The ground-state spin of Fe₈ as a sulfide-bridged singly bridged double cubane

Sites 1, 3, 4, 5, 6, 8 are Fe²⁺ (s = 2); sites 2, 7 are Fe³⁺ (s = 5/2). H = Σ J Sᵢ·Sⱼ over 13 bonds (model values, cm⁻¹):
J = 250 on 1–2, 2–3, 2–4, 5–7, 6–7, 7–8
J = 100 on 4–5
J = 50 on 1–3, 1–4, 3–4, 5–6, 5–8, 6–8
Without diagonalizing, which total spin from 0 to 17 has the least energy E(S)? M is the total Sᶻ.

Bounds, including those in the coupled state's steps, are rounded outwards (lower ones down, upper ones up) unless marked “about”. Differences and the percentage come from the printed bounds.

Lieb–Mattis fails on the loop 1–2–3–1, with its 3 antiferromagnetic bonds. A best collinear state turns 2, 5, 6, 8 down and frustrates 1–3, 1–4, 3–4, 5–6, 5–8, 6–8, for an energy −9100 + 2×1200 = −6700 and |M| = 0.

S(A) sums the spins on the sites A, and a ⊗ b → c gives the sizes of two spins and of their sum. In a coupled state Sᵢ acts as gᵢS(A) (projection theorem), with g = 1 at first. Joining A to B adds the energy K times the product S(A)·S(B), where K = Σ J gᵢgⱼ over the bonds between them:
  Align S(1,3,4) to 6: g = 1/3, inner bonds 3×50×4 = 600.
  Align S(5,6,8) to 6: g = 1/3, inner bonds 3×50×4 = 600.
  S(5,6,8) with S₇, 6 ⊗ 5/2 → 7/2: product (15.75 − 42 − 8.75)/2 = −17.5, K = 3×250×(1/3) = 250, energy −4375; g scales by (42 − 17.5)/15.75 = 14/9 and −5/9.
  S₂ with S(5,6,7,8), 5/2 ⊗ 7/2 → 6: product (42 − 8.75 − 15.75)/2 = 8.75, K = 0, energy 0; g scales by (8.75 + 8.75)/42 = 5/12 and 7/12.
  S(1,3,4) with S(2,5,6,7,8), 6 ⊗ 6 → 0: product (0 − 42 − 42)/2 = −42, K = 3×250×(1/3)×(5/12) + 100×(49/162)×(1/3) = 55525/486, energy < −4798.4.
So min E ≤ 2×600 − 4375 − 4798.4 = −7973.4, with S = 0. A matrix-product state certifies E(0) ≤ −8002.5. Any sector with a lower bound above that is out.

Split H − 475M into solvable pieces, whose minima add up to a lower bound. M′ is a piece's own M:
  120 S₂·S₄ is least at 5/2 ⊗ 2 → 1/2: 120×(−7) = −840; likewise S₅·S₇
  100 S₄·S₅ − 300M′ is least at 2 ⊗ 2 → 2: 100×(−3) − 300×2 = −900
  120 S₂·S(1,3) − 300M′ is least at 5/2 ⊗ 4 → 3/2: 120×(−12.5) − 300×(3/2) = −1950; likewise S₇·S(6,8)
  80 S₂·S(1,3,4) is least at 5/2 ⊗ 6 → 7/2: 80×(−17.5) = −1400; likewise S₇·S(5,6,8)
  25 S(1,2,3,4)² − 175M′ is least at spin 5/2: 25×8.75 − 175×(5/2) = −218.75; likewise S(5,6,7,8)²
Bonds in several pieces get their full J: 120 + 80 + 50 = 250 on 1–2, 2–4 (and bonds equivalent by symmetry). The pieces' fields total 300 + 175 = 475 on every site. Subtract the squares' s(s+1) terms, 1337.5. The sum is −2×840 − 900 − 2×1950 − 2×1400 − 2×218.75 − 1337.5 = −11055, so at M = S, E(S) ≥ −11055 + 475S. That reaches −8002.5 at S ≈ 6.43, and excludes S ≥ 7.

A moment bound minimizes ⟨H⟩ requiring only ⟨O†O⟩ ≥ 0 for spin polynomials O of a given degree (at degree 3, scalars and vectors on connected sites), and that S² acts as S(S+1) in the moments used. Optimality adds two facts about a sector's lowest state: ⟨[H, Sᵢ·Sⱼ×Sₖ]⟩ = 0, and ⟨[O, [H, O]]⟩ ≥ 0 for O = Σ c Sᵢ·Sⱼ. Certified bounds on E(S) (costs are for S = 0), with a dash where one wasn't run:
S | multiplets | degree 1 (10 moments, <0.1 s) ≥ | degree 2 (109, <0.1 s) ≥ | + optimality (109, 0.1 s) ≥ | + degree 3 (377, 0.7 s) ≥ | trial ≤
0 | 1325 | −9668.6 | −8006.9 | −8004.8 | −8002.6 | −8002.5
1 | 3785 | −9652.7 | −7995.1 | −7993.3 | −7988.8 | −7988.5
2 | 5720 | −9619.7 | −7969.7 | – | – | –
3 | 6910 | −9567.1 | −7927.9 | – | – | –
4 | 7285 | −9490.2 | −7862.3 | – | – | –
5 | 6925 | −9380.7 | −7751.8 | – | – | –
6 | 6025 | −9223.3 | −7568.8 | – | – | –
The spins not listed are already excluded.

Degree 1 removes none; degree 2 removes S = 1 to 6. E(0) is enclosed to 0.1 cm⁻¹ (0.0012% of 8002.5). So the ground state has S = 0, as the collinear state suggests. The lowest level of another spin lies between −7988.8 + 8002.5 = 13.7 and −7988.5 + 8002.6 = 14.1 cm⁻¹ higher. In H − hM, no higher spin crosses before h = 13.7 cm⁻¹, about 15 T at g = 2 (0.9337 cm⁻¹ per tesla).

Uncertified, symmetrized ⟨Sᵢ·Sⱼ⟩ at S = 0 in the last relaxation (trial state in brackets), for one bond of each symmetry class: −5.90 (−5.90) on 1–2, 4.00 (4.00) on 1–3, 3.92 (3.92) on 1–4, −5.62 (−5.62) on 2–4, −4.74 (−4.74) on 4–5.